The order of the levels of a spiked oscillator

In the continuum in three dimensions, H = −∇² + V(r) (ħ = 1, mass ½), with V(r) = r² + 10/r³. A level's label starts with its number of radial nodes plus one. In what order do the lowest levels come, and how short a proof does each step have?

Bounds are rounded outwards (lower ones down, upper ones up), and each staircase's heights away from the curve that it bounds, sometimes with an extra margin. Gaps between levels come from the printed numbers.

At a fixed energy ε, the reduced radial function obeys w″ = Qw, with Q = ℓ(ℓ + 1)/r² + (V − ε). By Sturm's theorem its zeros count the sector's levels below ε, and raising Q can only remove zeros. So a staircase above Q can prove that one level is below ε, and a staircase below Q that the next is above. The table lists consecutive levels from a validated integration, with the running number of states, not counting spin. It then gives the uncertified kinetic energy, the gap to the next level, between the middles of their intervals and relative to the lower one's kinetic energy, a separating ε, and the fewest steps found for the two staircases, with at most 60 each and round radii.

level | E between | states | ⟨T⟩ | gap | ε | steps
1s | 7.245 and 7.246 | 1 | 1.20 | 50% | 7.5 | 26 + 13
1p | 7.846 and 7.847 | 4 | 1.76 | 62% | 8.4 | 13 + 8
1d | 8.936 and 8.937 | 9 | 2.68 | 53% | 9.7 | 10 + 6
1f | 10.364 and 10.365 | 16 | 3.77 | 32% | 11 | 12 + 17
2s | 11.560 and 11.561 | 17 | 3.30 | 13% | 11.8 | 53 + 23
1g | 12.002 and 12.003 | 26 | 4.89 | 2.3% | – | none found
2p | 12.116 and 12.117 | 29 | 3.81 | 27% | 12.6 | 26 + 18
2d | 13.143 and 13.144 | 34 | 4.68 | 13% | 13.5 | 34 + 16
1h | 13.766 and 13.767 | 45 | 6.00 | – | – | –

Two of these pairs of staircases are written out below. On a step of height ±k², let a be k times its length. Then y = w′/w becomes k(y + k tanh a)/(k + y tanh a) for +k², and k(y − k tan a)/(k + y tan a) for −k². w starts at zero, and the last step adds a zero if it's entered with y < −k. A wall is an infinitely high step, which starts w at zero or ends the count. Each row gives the radius where a step ends, its height (proved in interval arithmetic), a, the new y and the zeros so far. The proof itself uses unrounded a and y.

For 1p < 8.4, Q = 10/r³ + 2/r² − 8.4 + r², and a staircase above Q must give at least one zero:
r | height | a | y | zeros
0.73 | wall | – | ∞ | 0
1 | 21.6 | 1.255 | 5.470 | 0
1.2 | 4.61 | 0.4294 | 3.121 | 0
1.4 | 0.22 | 0.09381 | 1.951 | 0
1.6 | −1.77 | 0.2661 | 1.135 | 0
2.05 | −2.56 | 0.7200 | −0.1656 | 0
2.25 | −2.06 | 0.2871 | −0.6101 | 0
2.45 | −1.38 | 0.2349 | −1.018 | 0
2.65 | −0.55 | 0.1483 | −1.420 | 0
2.9 | 0.66 | 0.2031 | −1.935 | 0
3.2 | 2.35 | 0.4599 | −2.788 | 0
3.8 | 6.37 | 1.514 | 175.9 | 1
∞ | wall | – | – | 1

For 1d > 8.4, Q = 10/r³ + 6/r² − 8.4 + r², and a staircase below Q must give no zeros:
r | height | a | y | zeros
0.99 | 9 | 2.970 | 3.016 | 0
1.25 | 2.12 | 0.3786 | 2.026 | 0
1.5 | −0.53 | 0.1820 | 1.251 | 0
2.4 | −1.68 | 1.167 | −0.5463 | 0
2.7 | −0.88 | 0.2814 | −0.9829 | 0
3.1 | 0.22 | 0.1876 | −1.465 | 0
5 | 2.16 | 2.792 | −0.6495 | 0
∞ | 16.91 | – | k ≈ 4.112 | 0

For 1f < 11, Q = 10/r³ + 12/r² − 11 + r², and a staircase above Q must give at least one zero:
r | height | a | y | zeros
0.93 | wall | – | ∞ | 0
1.25 | 16.18 | 1.287 | 4.686 | 0
1.45 | 3.37 | 0.3672 | 2.810 | 0
1.65 | 0.1 | 0.06325 | 1.813 | 0
1.85 | −1.64 | 0.2561 | 1.078 | 0
2.35 | −2.49 | 0.7890 | −0.3031 | 0
2.55 | −2.04 | 0.2857 | −0.7706 | 0
2.75 | −1.36 | 0.2332 | −1.243 | 0
3 | −0.29 | 0.1346 | −1.914 | 0
3.4 | 1.86 | 0.5455 | −4.087 | 0
4.3 | 8.27 | 2.588 | 3.069 | 1
∞ | wall | – | – | 1

For 2s > 11, Q = 10/r³ − 11 + r², and a staircase below Q must give at most one zero:
r | height | a | y | zeros
0.67 | 22.69 | 3.191 | 4.780 | 0
0.82 | 7.8 | 0.4189 | 3.508 | 0
0.94 | 1.92 | 0.1663 | 2.637 | 0
1.05 | −1.26 | 0.1235 | 1.934 | 0
1.15 | −3.11 | 0.1764 | 1.355 | 0
1.25 | −4.32 | 0.2078 | 0.8056 | 0
1.4 | −5.4 | 0.3486 | −0.03454 | 0
2.3 | −6.08 | 2.219 | 3.161 | 1
2.5 | −4.89 | 0.4423 | 1.261 | 1
2.65 | −4.12 | 0.3045 | 0.5212 | 1
2.8 | −3.45 | 0.2786 | −0.009402 | 1
2.95 | −2.71 | 0.2469 | −0.4250 | 1
3.1 | −1.91 | 0.2073 | −0.7651 | 1
3.3 | −1.06 | 0.2059 | −1.160 | 1
3.5 | 0.16 | 0.08000 | −1.468 | 1
3.8 | 1.48 | 0.3650 | −1.805 | 1
∞ | 3.62 | – | k ≈ 1.903 | 1